Building Bazley's bound for ¹Σ⁺, ³Σ⁺ and ³Π in Li₂H₂⁶⁺ (line with spacings R, 2R and R, R = 1.25 bohr)

Two electrons move in the continuum around fixed nuclei: Li(1), H(1), Li(2) and H(2) lie on a line in that order, with spacings R, 2R and R, where R = 1.25. In atomic units Ĥ = h₁ + h₂ + 1/r₁₂, with h = −∇²/2 − 3/r_Li(1) − 1/r_H(1) − 3/r_Li(2) − 1/r_H(2). Energies omit the nuclear repulsion, 2·3/1.25 + 3/2.5 + 1/3.75 + 9/3.75 + 3/5 ≈ 9.267. The point group is C∞v, of whose rotations about the z axis only multiples of 45° are used to sort the states. In each of the sectors ¹Σ⁺ (totally symmetric), ³Σ⁺ and ³Π (transforming like x), the levels are E₀ ≤ E₁ ≤ …, with each multiplet counted once. Which configurations carry the lower bound on E₀?

Bounds are rounded outwards (lower ones down, upper ones up), and M's diagonal is rounded up with a margin. Gaps and percentages come from the printed numbers.

The states of h below −1.36 are counted by the eigenvalues above 1 of its Birman–Schwinger kernel. Expanding that in 2024 Sturmians, with a bound on the rest, shows that eigenvalue number 30 is at most 0.982, so there are only 29: 11×σ + 6×π + 2×δ + φ. Gaussian orbitals |i⟩ approximate those, and 5×σ + 2×π more, marked °, allow for correlation. Bounds on their residuals prove h ≥ Σ eᵢ|i⟩⟨i| − 1.36(1 − P), where P projects on all 38. These are the main ones used below, with their radius about the centre of charge, their mean inverse distance from each kind of centre (which shows where they sit) and their e:

orbital | √⟨r²⟩ | ⟨1/r_Li(1)⟩ | ⟨1/r_H(1)⟩ | ⟨1/r_Li(2)⟩ | ⟨1/r_H(2)⟩ | e
1σ | 1.68 | 0.27 | 0.40 | 3.00 | 0.82 | −6.506
2σ | 2.21 | 2.97 | 0.85 | 0.27 | 0.20 | −6.333
3σ | 1.44 | 0.79 | 1.35 | 0.47 | 0.31 | −3.723
4σ | 2.62 | 0.29 | 0.40 | 0.91 | 1.32 | −3.213
1π | 2.1 | 0.41 | 0.51 | 0.67 | 0.46 | −2.902
5σ | 2.0 | 0.48 | 0.65 | 0.83 | 0.46 | −2.780
2π | 2.3 | 0.66 | 0.59 | 0.49 | 0.36 | −2.734
6σ | 3.1 | 0.80 | 0.50 | 0.26 | 0.20 | −2.416
3π | 2.5 | 0.47 | 0.49 | 0.46 | 0.39 | −2.095
4π | 3.5 | 0.27 | 0.32 | 0.42 | 0.34 | −1.728
12σ° | 2.8 | 1.13 | 0.94 | 0.46 | 0.30 | −1.128

Without repulsion a configuration has its bare energy, the sum of its e. A state with an electron outside P is only known to lie above −6.506 − 1.36 = −7.866, a ceiling on every bound from these orbitals. Bazley's projection restores part of the repulsion: by Cauchy–Schwarz, 1/r₁₂ is at least the operator that is (Q r₁₂ Q)⁻¹ on a set Q of configurations and 0 elsewhere, so that replacement lowers every level. A bound is set either by an eigenvalue of the matrix inside Q or by something left outside. Q starts from the lowest configuration. Each later step adds the lowest one outside if that holds the bound down, and otherwise the one that gains most at that step. The first few give a certificate: with their bare energies D on a diagonal and a rounded matrix M ≥ Q r₁₂ Q, completing squares in D + M⁻¹ − x leaves as many negative ones as there are eigenvalues below x. That is done with the exact M⁻¹ and shown rounded, without terms under 0.0005, and rounding M and x can leave it a little below the table's row for the same configurations. The conclusions use each table's last row, and not these short certificates.

¹Σ⁺ has 16·17/2 (σ⊗σ) + 8·9/2 (π⊗π) + 2·3/2 (δ⊗δ) + 1·2/2 (φ⊗φ) = 176 configurations. From above, 256 correlated Gaussians give −12.5598, which leaves 0.4522 to recover from bare (1σ)².

added to Q | its bare energy | bound set by | E₀ ≥ | recovered
(1σ)² | −6.506 − 6.506 = −13.012 | 1σ 2σ | −12.839 | 38.3%
1σ 2σ | −6.506 − 6.333 = −12.839 | (2σ)² | −12.666 | 76.5%
(2σ)² | −6.333 − 6.333 = −12.666 | Q's matrix | −12.574 | 96.9%
1σ 3σ | −6.506 − 3.723 = −10.229 | Q's matrix | −12.573 | 97.1%
2σ 4σ | −6.333 − 3.213 = −9.546 | Q's matrix | −12.572 | 97.3%
1σ 5σ | −6.506 − 2.780 = −9.286 | Q's matrix | −12.572 | 97.3%
1σ 12σ° | −6.506 − 1.128 = −7.634 | Q's matrix | −12.571 | 97.5%
all 176 |  | Q's matrix | −12.570 | 97.7%

For the first four, with x = −12.573:

rows of M | rows of M⁻¹, to four decimals | diagonal of D + M⁻¹ − x
0.732  −0.039  0.001  −0.059 | 1.3697  0.0161  −0.0012  0.0334 | 0.9307
−0.039  3.766  −0.040  −0.222 | 0.0161  0.2673  0.0143  0.0239 | 0.0013
0.001  −0.040  0.741  0.004 | −0.0012  0.0143  1.3503  −0.0009 | 1.2573
−0.059  −0.222  0.004  2.524 | 0.0334  0.0239  −0.0009  0.3991 | 2.7431

The quadratic form is about 2.743(v₄ + 0.012v₁ + 0.009v₂)² + 1.257(v₃ − 0.001v₁ + 0.011v₂)² + 0.930(v₁ + 0.017v₂)² + 0.0006v₂². Outside Q nothing is below 2σ 3σ at −10.056, so E₀ ≥ −12.573. Ignoring everything outside Q, (1σ)² alone, with its own ⟨r₁₂⟩, would give the false −13.012 + 1/0.7303 ≈ −11.643.

³Σ⁺ has 16·15/2 (σ⊗σ) + 8·7/2 (π⊗π) + 2·1/2 (δ⊗δ) = 149 configurations. From above, 256 correlated Gaussians give −12.5598, which leaves 0.2792 to recover from bare 1σ 2σ.

added to Q | its bare energy | bound set by | E₀ ≥ | recovered
1σ 2σ | −6.506 − 6.333 = −12.839 | Q's matrix | −12.574 | 94.9%
1σ 3σ | −6.506 − 3.723 = −10.229 | Q's matrix | −12.573 | 95.3%
2σ 4σ | −6.333 − 3.213 = −9.546 | Q's matrix | −12.572 | 95.6%
1σ 5σ | −6.506 − 2.780 = −9.286 | Q's matrix | −12.572 | 95.6%
1σ 12σ° | −6.506 − 1.128 = −7.634 | Q's matrix | −12.571 | 96.0%
1σ 6σ | −6.506 − 2.416 = −8.922 | Q's matrix | −12.571 | 96.0%
2σ 3σ | −6.333 − 3.723 = −10.056 | Q's matrix | −12.571 | 96.0%
all 149 |  | Q's matrix | −12.570 | 96.3%

For the first three, with x = −12.573:

rows of M | rows of M⁻¹, to four decimals | diagonal of D + M⁻¹ − x
3.77  −0.22  −0.26 | 0.2677  0.0232  0.0158 | 0.0017
−0.22  2.55  −0.01 | 0.0232  0.3942  0.0023 | 2.7382
−0.26  −0.01  4.41 | 0.0158  0.0023  0.2277 | 3.2547

The quadratic form is about 3.255(v₃ + 0.005v₁ + 0.001v₂)² + 2.738(v₂ + 0.008v₁)² + 0.0014v₁². Outside Q nothing is below 2σ 3σ at −10.056, so E₀ ≥ −12.573, against the table's −12.572.

³Π has 16·8 (σ⊗π) + 8·2 (π⊗δ) + 2·1 (δ⊗φ) = 146 configurations. From above, 256 correlated Gaussians give −9.0099, which leaves 0.3981 to recover from bare 1σ 1π.

added to Q | its bare energy | bound set by | E₀ ≥ | recovered
1σ 1π | −6.506 − 2.902 = −9.408 | 1σ 2π | −9.240 | 42.2%
1σ 2π | −6.506 − 2.734 = −9.240 | 2σ 1π | −9.235 | 43.5%
2σ 1π | −6.333 − 2.902 = −9.235 | 2σ 2π | −9.067 | 85.7%
2σ 2π | −6.333 − 2.734 = −9.067 | Q's matrix | −9.026 | 96.0%
1σ 3π | −6.506 − 2.095 = −8.601 | Q's matrix | −9.023 | 96.7%
1σ 4π | −6.506 − 1.728 = −8.234 | Q's matrix | −9.021 | 97.2%
4σ 1π | −3.213 − 2.902 = −6.115 | Q's matrix | −9.020 | 97.5%
all 146 |  | Q's matrix | −9.016 | 98.5%

For the first five, with x = −9.026:

rows of M | rows of M⁻¹, to four decimals | diagonal of D + M⁻¹ − x
2.16  −0.89  −0.02  0.02  0.08 | 0.5285  0.1608  0.0027  −0.0021  0.0214 | 0.1465
−0.89  3.01  0.00  −0.02  −0.64 | 0.1608  0.3979  0.0020  0.0021  0.0851 | 0.1839
−0.02  0.00  3.17  −1.02  −0.01 | 0.0027  0.0020  0.3652  0.1546  0.0006 | 0.1562
0.02  −0.02  −1.02  2.41  0.02 | −0.0021  0.0021  0.1546  0.4804  −0.0023 | 0.4394
0.08  −0.64  −0.01  0.02  2.84 | 0.0214  0.0851  0.0006  −0.0023  0.3707 | 0.7957

The quadratic form is about 0.796(v₅ + 0.027v₁ + 0.107v₂ + 0.001v₃ − 0.003v₄)² + 0.439(v₄ − 0.005v₁ + 0.005v₂ + 0.352v₃)² + 0.175(v₂ + 0.907v₁ + 0.006v₃)² + 0.102(v₃ + 0.024v₁)² + 0.0021v₁². Outside Q nothing is below 2σ 3π at −8.428, so E₀ ≥ −9.026, against the table's −9.023. Ignoring everything outside Q, 1σ 1π alone, with its own ⟨r₁₂⟩, would give the false −9.408 + 1/2.139 ≈ −8.940. Using only M's diagonal would give −8.945, which is 0.0649 above the upper bound.

Taking out of the full Q every configuration with an orbital of one symmetry lowers the bounds by:

orbitals | ¹Σ⁺ | ³Σ⁺ | ³Π
σ | 0.442 (to bare (1σ)²) | 0.269 (to bare 1σ 2σ) | 0.392 (to bare 1σ 1π)
π | under 0.001 | under 0.001 | 0.392 (to bare 1σ 1π)
δ | under 0.001 | under 0.001 | 0.001
φ | under 0.001 | unused | under 0.001

The full bounds took 35 s. In the vector that attains each (uncertified), the slack comes from the projected repulsion and from replacing h by e. Those two parts reach from the unrounded bound up to that vector's own true energy, and so need not add up to the gap to the Gaussians' upper bound. That gap is also given relative to the ionization energy (the ion's ground energy, from a separate trial function, less this level's upper bound: −6.504 + 12.559 = 6.055 for ¹Σ⁺, −6.504 + 12.559 = 6.055 for ³Σ⁺, −6.504 + 9.009 = 2.505 for ³Π).

sector | leading weights | true − projected repulsion | ⟨h₁ + h₂⟩ − bare | gap
¹Σ⁺ | 1σ 2σ 0.999, (1σ)² 0.00024, (2σ)² 0.00012 | 0.2695 − 0.2693 = 0.0002 | 0.0096 | 0.0102 (0.17%)
³Σ⁺ | 1σ 2σ 0.999 | 0.2695 − 0.2693 = 0.0002 | 0.0096 | 0.0102 (0.17%)
³Π | 1σ 1π 0.510, 1σ 2π 0.484, 1σ 3π 0.0027 | 0.3093 − 0.3067 = 0.0026 | 0.0043 | 0.0061 (0.24%)